The Neumann gap of an undecomino

· · A · · ·
· · B · · ·
C D E F G H
· I J · · ·
· K · · · ·

With ∂ψ/∂n = 0 on the boundary of these 11 unit squares, the continuum −∇² has λ₁ = 0. Bound λ₂. How good are the upper bounds from its area and moments?

Bounds are rounded outwards (lower ones down, upper ones up). Widths and ratios come from the printed bounds.

Let m be the mean of ψ on a square. Over adjacent pairs, Σ(m − m′)² ≤ ∫|∇ψ|², and the variance within the squares is at most ∫|∇ψ|²/π². Adding the variances between and within them gives 1/λ₂ ≤ 1/a + 1/π², where a is the gap of the squares' graph Laplacian.

Dropping DI leaves a tree. Join every pair of squares by its path. By Cauchy–Schwarz, 11/a is at most the largest total length of the paths through one link.

link | smaller side | sizes | each side's summed distances to it | total length
EF | FGH | 3, 8 | 3, 12 | 3×8 + 8×3 + 3×12 = 84
EJ | IJK | 3, 8 | 3, 12 | 3×8 + 8×3 + 3×12 = 84
FG | GH | 2, 9 | 1, 20 | 2×9 + 9×1 + 2×20 = 67
IJ | IK | 2, 9 | 1, 20 | 2×9 + 9×1 + 2×20 = 67
BE | AB | 2, 9 | 1, 15 | 2×9 + 9×1 + 2×15 = 57
DE | CD | 2, 9 | 1, 15 | 2×9 + 9×1 + 2×15 = 57
GH | H | 1, 10 | 0, 29 | 10 + 29 = 39
IK | K | 1, 10 | 0, 29 | 10 + 29 = 39
AB | A | 1, 10 | 0, 24 | 10 + 24 = 34
CD | C | 1, 10 | 0, 24 | 10 + 24 = 34

So a ≥ 11/84 and λ₂ ≥ 0.129. The full Laplacian has the diagonal (1, 2, 1, 3, 4, 2, 2, 1, 3, 2, 1). With 0.218 taken off it, the pivots are 0.782, 0.503, 0.782, 1.50, 1.13, 0.897, 0.667, −0.718, 2.04, 1.01, 0.00028. Only H's is negative, so a > 0.218 and λ₂ ≥ 0.213. From above, try a bilinear ψ with these corner values:

  ·   ·  −4  −4   ·   ·   ·
  ·   ·  −3  −3   ·   ·   ·
−10  −9  −4   1  12  21  24
−10  −8  −6   0  12  21  24
  ·  −9  −7  −5   ·   ·   ·
  ·  −9  −9   ·   ·   ·   ·

Summed from A to K, ∫|∇ψ|² = (6 + 76 + 16 + 84 + 196 + 796 + 486 + 54 + 30 + 166 + 16)/6 = 321, ∫ψ² = (444 + 214 + 3088 + 1680 + 280 + 1804 + 10044 + 18252 + 2040 + 808 + 2608)/36 = 6877/6 and ∫ψ = 3/4. Without its mean, ψ gives λ₂ ≤ 0.281. On triangles of diameter h, Crouzeix–Raviart elements with Liu's correction, and conforming linear ones, give these lower and upper bounds:

h | edges | lower | upper | width/upper | time
1 | 77 | 0.231 | 0.280 | 18% | 6 ms
1/2 | 286 | 0.244 | 0.264 | 7.6% | 10 ms
1/4 | 1100 | 0.2499 | 0.2572 | 2.8% | 20 ms
1/8 | 4312 | 0.2520 | 0.2549 | 1.1% | 0.1 s (also bounding λ₃ to λ₆)

From the picture's lower left corner, the centroid is (57/22, 53/22), the variances of x and y are 2881/1452 and 1561/1452, and their covariance is 34/121. So 4x + y, less its mean, gives λ₂ ≤ 0.485, which is 1.9 times the table's 0.2549. The disc of equal area (Szegő–Weinberger) gives 1.8412²π/11 ≤ 0.969, or 3.8 times.